Closed walks for free fermions on an infinite chain of linked triangles

Each site has one fermion mode, and the number of particles is free. H is the sum of h over all shifts of the site numbers by multiples of 3. Enclose the ground-state energy per cell, e₀, for
  (a) h = (−2c₁†c₂ − 2c₁†c₃ − c₂†c₃ − c₃†c₄ + h.c.)
  (b) h = (−3c₁†c₂ − 3c₁†c₃ − 2c₂†c₃ − c₃†c₄ + h.c.)
  (c) h = (−2c₁†c₂ − 3c₁†c₃ − c₂†c₃ − 2c₃†c₄ + h.c.)
  (d) h = (−2c₁†c₂ − 3c₁†c₃ − c₂†c₃ − c₃†c₄ + h.c.)

Bounds, including intermediate ones, are rounded outwards (lower ones down, upper ones up). Percentages come from the rounded numbers as printed.

(a) Let T be the one-particle matrix, with traces per cell. Filling its negative levels gives e₀ = (tr T − S)/2, with S = tr |T|. S is bounded through the traces of powers of T, which are sums over closed walks. Here tr T = 0. Applied to each site's unit vector, T, T² and T³ give the nonzero amplitudes (with × marking repeats)
  site 1: {−2 ×2, −1}, {1, 2 ×4, 9}, {−22, −20, −14, −8, −4 ×3, −2 ×3}
  site 2: {−2, −1}, {1, 2 ×2, 4, 5}, {−20, −10, −8, −4 ×2, −2 ×4}
  site 3: {−2, −1 ×2}, {2 ×4, 4, 6}, {−22, −14, −10, −8, −4, −2 ×5}
Their squared norms add up to tr T² = 9 + 5 + 6 = 20, tr T⁴ = 98 + 50 + 68 = 216 and tr T⁶ = 1204 + 612 + 880 = 2696. By Hölder's inequality, √((tr T²)³/tr T⁴) ≤ S ≤ √(n tr T²) for n sites. That is √(20³/216) ≤ S ≤ √(3·20), or 6.0858 ≤ S ≤ 7.7460.

By the rows' sums of absolute values, every level has a size x between 0 and 5. Sum over the levels a polynomial that is nonnegative there, and whose only odd power is x:
  (2x − 5)²(5 − x)(x + 10) = −4x⁴ + 275x² − 1125x + 1250, so S ≤ (−4·216 + 275·20 + 1250·3)/1125 = 8386/1125 ≤ 7.4543
  (x² − 5x + 5)²(x² + 10x + 30) = x⁶ − 35x⁴ + 575x² − 1250x + 750, so S ≤ (2696 − 35·216 + 575·20 + 750·3)/1250 = 7.1088
  x(x − 3)²(5 − x)(11x² + 121x + 384) = −11x⁶ + 518x⁴ − 9531x² + 17280x, so S ≥ (11·2696 − 518·216 + 9531·20)/17280 ≥ 6.2724
Finally, e₀ = −S/2.

Hence −3.5544 ≤ e₀ ≤ −3.1362, a gap of 13% of the upper bound's depth below the spectrum's mean (at 0). A grid of wavevectors gives −3.464 (uncertified).

(b) Here tr T = 0. Applied to each site's unit vector, T, T² and T³ give the nonzero amplitudes
  site 1: {−3 ×2, −1}, {2, 3 ×2, 6 ×2, 19}, {−72, −69, −36, −32, −9 ×3, −6 ×2, −3}
  site 2: {−3, −2}, {2, 3, 6, 9, 13}, {−69, −46, −36, −9 ×2, −6 ×4}
  site 3: {−3, −2, −1}, {3 ×3, 6, 9, 14}, {−72, −46, −36, −32, −9, −6 ×4, −3}
So tr T² = 19 + 13 + 14 = 46, tr T⁴ = 455 + 299 + 340 = 1094 and tr T⁶ = 12589 + 8479 + 9854 = 30922. By Hölder's inequality, √(46³/1094) ≤ S ≤ √(3·46), or 9.4325 ≤ S ≤ 11.7474.

Now x ≤ 7:
  (2x − 7)²(7 − x)(x + 14) = −4x⁴ + 539x² − 3087x + 4802, so S ≤ (−4·1094 + 539·46 + 4802·3)/3087 ≤ 11.2809
  (x² − 8x + 14)²(x² + 16x + 78) = x⁶ − 86x⁴ + 3788x² − 14336x + 15288, so S ≤ (30922 − 86·1094 + 3788·46 + 15288·3)/14336 ≤ 10.9480
Finally, e₀ = −S/2.

Hence −5.4740 ≤ e₀ ≤ −4.7162, a gap of 16% of the upper bound's depth below the spectrum's mean (at 0). A grid of wavevectors gives −5.415.

(c) Here tr T = 0. Applied to each site's unit vector, T, T² and T³ give the nonzero amplitudes
  site 1: {−3, −2 ×2}, {2 ×2, 3, 6 ×2, 17}, {−66, −54, −36, −18, −12 ×4, −4 ×2}
  site 2: {−2, −1}, {2, 3, 4, 5, 6}, {−36, −18, −12 ×3, −6 ×2, −4 ×2}
  site 3: {−3, −2, −1}, {2, 4, 6 ×3, 14}, {−66, −54, −18 ×2, −12 ×2, −6 ×2, −4 ×2}
So tr T² = 17 + 5 + 14 = 36, tr T⁴ = 378 + 90 + 324 = 792 and tr T⁶ = 9500 + 2156 + 8312 = 19968. By Hölder's inequality, √(36³/792) ≤ S ≤ √(3·36), or 7.6752 ≤ S ≤ 10.3924.

Now x ≤ 7:
  (x − 3)²(7 − x)(x + 13) = −x⁴ + 118x² − 600x + 819, so S ≤ (−792 + 118·36 + 819·3)/600 = 9.855
  (x² − 7x + 10)²(x² + 14x + 59) = x⁶ − 68x⁴ + 2211x² − 6860x + 5900, so S ≤ (19968 − 68·792 + 2211·36 + 5900·3)/6860 ≤ 9.2432
Finally, e₀ = −S/2.

Hence −4.6216 ≤ e₀ ≤ −3.8376, a gap of 20% of the upper bound's depth below the spectrum's mean (at 0). A grid of wavevectors gives −4.407.

(d) Here tr T = 0. Applied to each site's unit vector, T, T² and T³ give the nonzero amplitudes
  site 1: {−3, −2, −1}, {1, 2, 3 ×3, 14}, {−48, −30, −24, −12, −9, −6 ×2, −3, −2 ×2}
  site 2: {−2, −1}, {1, 2, 3, 5, 6}, {−30, −15, −12, −6 ×2, −3 ×2, −2 ×2}
  site 3: {−3, −1 ×2}, {2 ×2, 3 ×2, 6, 11}, {−48, −24, −15, −12, −9, −3 ×3, −2 ×2}
So tr T² = 14 + 5 + 11 = 30, tr T⁴ = 228 + 75 + 183 = 486 and tr T⁶ = 4094 + 1367 + 3365 = 8826. By Hölder's inequality, √(30³/486) ≤ S ≤ √(3·30), or 7.4535 ≤ S ≤ 9.4869.

Now x ≤ 6:
  (x − 3)²(6 − x)(x + 12) = −x⁴ + 99x² − 486x + 648, so S ≤ (−486 + 99·30 + 648·3)/486 = 82/9 ≤ 9.1112
  (x² − 6x + 7)²(x² + 12x + 43) = x⁶ − 51x⁴ + 1191x² − 3024x + 2107, so S ≤ (8826 − 51·486 + 1191·30 + 2107·3)/3024 = 2899/336 ≤ 8.6280
  x(x − 4)²(6 − x)(7x² + 98x + 400) = −7x⁶ + 524x⁴ − 16192x² + 38400x, so S ≥ (7·8826 − 524·486 + 16192·30)/38400 ≥ 7.6270
Finally, e₀ = −S/2.

Hence −4.3140 ≤ e₀ ≤ −3.8135, a gap of 13% of the upper bound's depth below the spectrum's mean (at 0). A grid of wavevectors gives −4.187.